Magnetization steps of spins 1/2 on a 14-site fragment of the face-centred cubic lattice

All 14 sites have spin s = 1/2. H = Σ J Sᵢ·Sⱼ over 30 bonds:
J = 1 on the path 1–2–…–7, the path 8–9–…–14, 1–3, 1–4, 2–4, 4–6, 4–7, 5–7, 5–8, 5–9, 6–8, 6–10, 7–9, 7–10, 8–10, 8–11, 9–11, 11–13, 11–14, 12–14
Bound the lowest energy E(S) of each total spin. With M the total Sᶻ, which M are provably the ground state's in H − hM?

Bounds on E(S) are rounded outwards (lower ones down, upper ones up), and the largest ε is rounded up. Gaps, steps and percentages come from the printed numbers.

The polarized state has E(7) = 30×0.25 = 7.5. A magnon Σ uᵢS⁻ᵢ lowers this by ε if εuᵢ = Σⱼ J sⱼ(uᵢ − uⱼ). Here Σⱼ J sⱼ is 1.5 on {1,2,3,12,13,14}, 3 on {4,11} and 2.5 on {5…10}, which leads to ε(ε − 1/2)(ε − 2)⁵(ε − 5/2)²(ε − 7/2)³(ε² − 4ε + 3/4) = 0. The largest ε is the top root of ε² − 4ε + 3/4, just under 3.8028. Magnons are bosons whose hard cores and SᶻSᶻ repulsion (J > 0) only raise the energy, so E(7 − k) ≥ 7.5 − 3.8028k, and ε is the saturation field.

For S = 5, split H − 3M into solvable pieces, whose minima add up to a lower bound. S(A) sums the spins on the sites A, and a ⊗ b → c gives the sizes of two spins and of their sum. M′ is a piece's own M:
  S₅·S₈ − M′ is least at 1/2 ⊗ 1/2 → 0: −0.75 − 1×0 = −0.75; likewise S₅·S₉, S₆·S₈, S₆·S₁₀, S₇·S₉ and S₇·S₁₀
  0.5 S(1,2,3,4)² − 2M′ is least at spin 1: 0.5×2 − 2×1 = −1; likewise S(11,12,13,14)²
  0.5 S(4,5,6,7)² − M′ is least at spin 0: 0.5×0 − 1×0 = 0; likewise S(8,9,10,11)²
The pieces' fields total 2 on 1, 2, 3, 12, 13, 14; 2 + 1 = 3 on 4, 11; 3×1 = 3 on 5…10. The field missing on single spins costs at most 6×1×(1/2) = 3. Subtract the squares' s(s+1) terms, 6. The sum is −6×0.75 − 2×1 − 3 − 6 = −15.5, so at M = S, E(S) ≥ −15.5 + 3S.

A moment bound minimizes ⟨H⟩ requiring only ⟨O†O⟩ ≥ 0 for spin polynomials O of a given degree (at degree 3, scalars and vectors on connected sites), and that S² acts as S(S+1) in the moments used. From degree 2 it also uses two facts about a sector's lowest state: ⟨[H, Sᵢ·Sⱼ×Sₖ]⟩ = 0, and ⟨[O, [H, O]]⟩ ≥ 0 for O = Σ c Sᵢ·Sⱼ. At S = 5 the sizes are 12 (<0.1 s), 128 (0.2 s) and 355 (0.4 s) moments. Certified bounds on E(S), with the pieces retuned for each S:
S | multiplets | magnons ≥ | pieces ≥ | degree 1 ≥ | degree 2 ≥ | degree 3 ≥ | trial ≤
6 | 13 | 3.697 | 3.500 | −2.568 | 3.680 | 3.697 | 3.698
5 | 77 | −0.106 | −0.500 | −4.340 | 0.157 | 0.190 | 0.192
4 | 273 | −3.909 | −3.445 | −5.768 | −2.253 | −2.109 | −2.078
3 | 637 | −7.712 | −5.500 | −6.911 | −3.848 | −3.683 | −3.629
2 | 1001 | −11.514 | −6.500 | −7.768 | −5.036 | −4.829 | −4.694
1 | 1001 | −15.317 | −7.500 | −8.340 | −5.863 | −5.762 | −5.747
0 | 429 | −19.120 | −7.500 | −8.626 | −6.176 | −6.152 | −6.151

Relative to the spectrum's width, about 7.5 + 6.151 = 13.651, the worst gaps to the trial energies are 95.0% for magnons (at S = 0), 14% for pieces (at S = 3), 46% for degree 1 (at S = 6), 2.5% for degree 2 (at S = 2) and 0.99% for degree 3 (at S = 2).

M = S is lowest wherever its trial energy − hS is below the lower bound − hS′ of every other spin S′. That proves these steps below saturation:
  M = 0 between h = 0 and −5.762 + 6.151 = 0.389
  M = 1 between h = −5.747 + 6.152 = 0.405 and −4.829 + 5.747 = 0.918
  M = 3 between h = −3.629 + 4.829 = 1.2 and −2.109 + 3.629 = 1.52
  M = 4 between h = −2.078 + 3.683 = 1.605 and 0.19 + 2.078 = 2.268
  M = 5 between h = 0.192 + 2.109 = 2.301 and 3.697 − 0.192 = 3.505
  M = 6 between h = 3.698 − 0.19 = 3.508 and 7.5 − 3.698 = 3.802
The widest of these, at 5/7 of the full M, spans 32% of the saturation field. The table leaves M = 2 undecided.